Six strictly correlated electrons in a dome-shaped dot

In the continuous plane, six electrons have a density ρ ∝ (1 − r²/4)² for r < 2. Pairs at distance d repel with w = 1/d. V is the least mean repulsion of any plan, a joint distribution of the 6 positions with density ρ.

Bounds on V and on integrals are rounded outwards (lower ones down, upper ones up), and percentages come from the printed numbers unless stated otherwise. The tangent's constant term is rounded down.

For a closed-form bound, project each position stereographically to a unit vector X in three dimensions, with r = 0.84 on the equator. Then 1/d = cc′/|X − X′| for c² = 1.68/(0.7056 + r²). By its tangent in |X − X′|² near 1.55², 1/|X − X′| is at least 0.6991 + 0.2685 X·X′. The pair sums are squares of Σc and ΣcX less self-terms, and a mean square is at least the squared mean. With ∫ρc ≥ 6.411, ∫ρc² ≤ 7.179 and |∫ρcX| ≥ 0.63, this gives V ≥ ½[0.6991(6.411² − 7.179) + 0.2685(0.63² − 7.179)] ≥ 10.9.

Upper bounds. The mean number N(r) within r is 1, 2, … at r = 0.486, 0.711, 0.908, 1.11, 1.34. Cut ρ into 2400 thin annuli of equal weight, deal them into 400 equally likely configurations, optimize each one's angles and rotate it at random. Placing electrons at N(r) = t, 1 + t, 2 + t, … for 0 < t < 1 gives V ≤ 11.6035, the zigzag t, 2 − t, 2 + t, 4 − t, 4 + t, … gives 11.5310, and annealing the deal gives 11.4906 (6 s).

Lower bounds. Suppose w ≥ g = u(r) + u(r′) + Σ_{l≤L} K_l(r, r′) cos lθ at all radii and mutual angles θ, where each kernel K_l is positive semidefinite. Summed over all pairs and self-pairs, its term is a sum of squared multipole moments, which average at least those of ρ (zero for l > 0). So V ≥ 5∫ρu + ½∬ρρK₀ − ½Σ∫ρK_l(r, r). A semidefinite program finds g in 18 radial splines, and interval arithmetic checks it everywhere, lowering it slightly where needed. Gaps to the best plan are relative to its repulsion:
L | unknowns | V ≥ | gap | time | g at r = r′ = 0.91
0 | 171 | 8.9640 | 22% | 5 s | 0.549
1 | 342 | 10.9495 | 4.7% | 7 s | 0.767 + 0.289 cos θ
2 | 513 | 11.4105 | 0.70% | 7 s | 0.881 + 0.440 cos θ + 0.109 cos 2θ
3 | 684 | 11.4785 | 0.11% | 8 s | 0.940 + 0.527 cos θ + 0.171 cos 2θ + 0.037 cos 3θ
4 | 855 | no gain | 0.11% | 9 s | 0.940 + 0.527 cos θ + 0.171 cos 2θ + 0.037 cos 3θ
Terms of g under 0.0005 in size are left out.

So 11.4785 ≤ V ≤ 11.4906. What follows is uncertified. In the best plan, multipole fluctuations account for 13% of the unrounded gap (l = 0), 19% (l = 1), 9% (l = 2) and 2% (l = 3). The rest is any other l, w − g on the plan's pairs, and discretization.

The bound's derivative approximates the Kantorovich potential v = δV/δρ; a trap −v would balance the repulsion. The last three columns are averages over the best plan, for an electron at r and for the count within r:
r | N(r) | ρ | v − v(1.6) | r² × outward force | distance to nearest neighbour | count's variance
0.21 | 0.20 | 1.4 | 2.82 | 0.04 | 0.94 | 0.16
0.37 | 0.60 | 1.3 | 2.64 | 0.22 | 0.89 | 0.24
0.52 | 1.14 | 1.2 | 2.37 | 0.56 | 0.90 | 0.12
0.64 | 1.66 | 1.2 | 2.10 | 0.94 | 0.91 | 0.51
0.75 | 2.19 | 1.1 | 1.84 | 1.39 | 0.90 | 0.94
0.86 | 2.75 | 0.95 | 1.57 | 1.88 | 0.99 | 0.43
0.96 | 3.27 | 0.85 | 1.32 | 2.30 | 0.96 | 0.21
1.1 | 3.96 | 0.70 | 0.984 | 2.82 | 1.0 | 0.76
1.2 | 4.43 | 0.59 | 0.756 | 3.15 | 1.0 | 0.58
1.3 | 4.84 | 0.48 | 0.544 | 3.42 | 1.1 | 0.52
1.5 | 5.50 | 0.27 | 0.167 | 3.87 | 1.2 | 0.25
1.6 | 5.72 | 0.19 | 0 | 4.06 | 1.3 | 0.20

How closely the rounded series for g follow w at r = r′ = 0.91 (rounded and not yet lowered, they can slightly exceed it):
θ | w | L = 1 | L = 2 | L = 3
15° | 4.210 | 1.046 | 1.400 | 1.623
30° | 2.123 | 1.017 | 1.317 | 1.482
45° | 1.436 | 0.971 | 1.192 | 1.286
60° | 1.099 | 0.912 | 1.047 | 1.081
75° | 0.903 | 0.842 | 0.900 | 0.902
90° | 0.777 | 0.767 | 0.772 | 0.769
105° | 0.693 | 0.692 | 0.673 | 0.682
120° | 0.634 | 0.623 | 0.607 | 0.628
150° | 0.569 | 0.517 | 0.554 | 0.569
180° | 0.549 | 0.478 | 0.550 | 0.547

Each program's dual is a relaxed pair distribution. In any plan 6 + 2⟨Σ_{i<j} cos lθ⟩ is a mean square, but these distributions need to keep it nonnegative only for l ≤ L:
l | L = 1 | L = 2 | L = 3 | plan
1 | 0.3 | 0.3 | 0.3 | 0.4
2 | −17 | 0.8 | 1.2 | 0.9
3 | 18 | −13 | 0.5 | 0.3
4 | 20 | 24 | 3 | 3.0
5 | −9 | 3 | 14 | 10
6 | 1.0 | 11 | 10 | 13

Some of the plan's configurations, as radii and angles from the outermost, with their repulsion before rounding:
1.2 at 0°, 1.0 at 74°, 0.99 at 287°, 0.87 at 145°, 0.87 at 216°, 0.15 at 5°: repulsion 12.0
1.3 at 0°, 1.3 at 81°, 0.91 at 220°, 0.79 at 291°, 0.78 at 150°, 0.26 at 40°: repulsion 11.8
1.7 at 0°, 1.2 at 132°, 1.1 at 236°, 0.69 at 56°, 0.62 at 312°, 0.34 at 179°: repulsion 11.2
1.6 at 0°, 1.4 at 141°, 1.0 at 246°, 0.73 at 67°, 0.52 at 321°, 0.40 at 174°: repulsion 11.1
1.5 at 0°, 1.5 at 135°, 1.1 at 247°, 0.69 at 67°, 0.49 at 318°, 0.46 at 177°: repulsion 11.2